Relaxation rate of a birth–death process with saturable gain

A count n = 0, 1, 2, … rises by one at rate b(n) = 16(n + 1)/(n + 3) (saturable gain) and falls by one at rate d(n) = 0.1n(n − 1)(n − 2) + 0.1n(n + 5) (three-body loss + recombination with an excess partner). Bound the generator's gap Δ, with no cut-off on n.

Bounds are rounded outwards (lower ones down, upper ones up), and the constant B in Hardy's inequality is rounded up. Percentages come from the printed bounds.

For any observable f, the differences f(n+1) − f(n) decay under a tridiagonal matrix whose row n is −d(n), a(n) = b(n) + d(n+1), −b(n+1). Constants drop out, so its lowest level is Δ. A positive trial vector with successive ratios v(n) gives Chen's Barta-type bound Δ ≥ inf κ(n), κ = a(n) − d(n)/v(n−1) − b(n+1)v(n).
With v = 1, κ = (3n⁴ + 20n³ + 35n² + 30n − 248)/[10(n + 3)(n + 4)], and runs −31/15, −0.8, 8/15, 47/21, 31/7, 322/45, …. Its least value is at n = 0, and gives no bound.

From π(n+1)/π(n) = b(n)/d(n+1), the equilibrium π runs 0.00089, 0.0080, 0.045, 0.145, 0.259, 0.269, 0.173, 0.073, 0.021, 0.0044, …, with median 5. Hardy's inequality gives Δ ≥ 1/(4B), where B is the largest product of a tail's probability and the resistance Σ1/(πb) between it and the median. From the unrounded π, the largest on each side are 0.000895 × 229 for n ≤ 0 and 0.273 × 0.310 for n ≥ 6. So Δ ≥ 1/(4 × 0.205) ≥ 1.21.

To force κ ≥ x, take p(n) = b(n+1)v(n) from the pivots p(n) = a(n) − x − b(n)d(n)/p(n−1):
n | b | d | a | p at x = 3.84, rounded down | at 3.85, up
0 | 16/3 | 0 | 89/15 | 2.093 | 2.084
1 | 8 | 0.6 | 9.4 | 3.266 | 3.247
2 | 9.6 | 1.4 | 12.6 | 4.644 | 4.611
3 | 32/3 | 3 | 50/3 | 5.936 | 5.877
4 | 80/7 | 6 | 157/7 | 7.036 | 6.911
5 | 12 | 11 | 30.6 | 7.999 | 7.651
6 | 112/9 | 18.6 | 1883/45 | 9.067 | 7.742
7 | 12.8 | 29.4 | 56.8 | 11.45 | 4.343
8 | 144/11 | 44 | 837/11 | 21.94 | −60.38
9 | 40/3 | 63 | 301/3 | – | –
As p(8) ≥ b(9), continue with v = 1. Then κ(9 + j) − 3.84 ≥ (15j⁴ + 640j³ + 9973j² + 66540j + 155648)/[50(j + 12)(j + 13)] ≥ 0, so Δ ≥ 3.84. The pivot −60.38 shows that a finite block has a level at or below 3.85, so Δ ≤ 3.85.

The same two tests, with x optimized:
pivots kept | tail v | Δ ≥ | Δ ≤ | width over the best upper bound | seconds
2 | 1 | none | 4.88 | – | 0.1
3 | 1 | 0.303 | 4.47 | 108% | 0.1
5 | 1 | 2.91 | 4.08 | 30% | 0.1
6 | 1 | 3.62 | 3.96 | 8.8% | 0.1
8 | 1 | 3.8376 | 3.8535 | 0.41% | 0.1
9 | 1 | 3.84308 | 3.8456 | 0.066% | 0.1
11 | 1 | 3.84386 | 3.84390 | 0.0010% | 0.1

So 3.84386 ≤ Δ ≤ 3.84390, a width of 0.0010% of the upper bound. Hardy reaches 31% of that bound. The test function n has ⟨b⟩/Var n ≈ 11.7/2.05, about 1.48 times that bound (uncertified).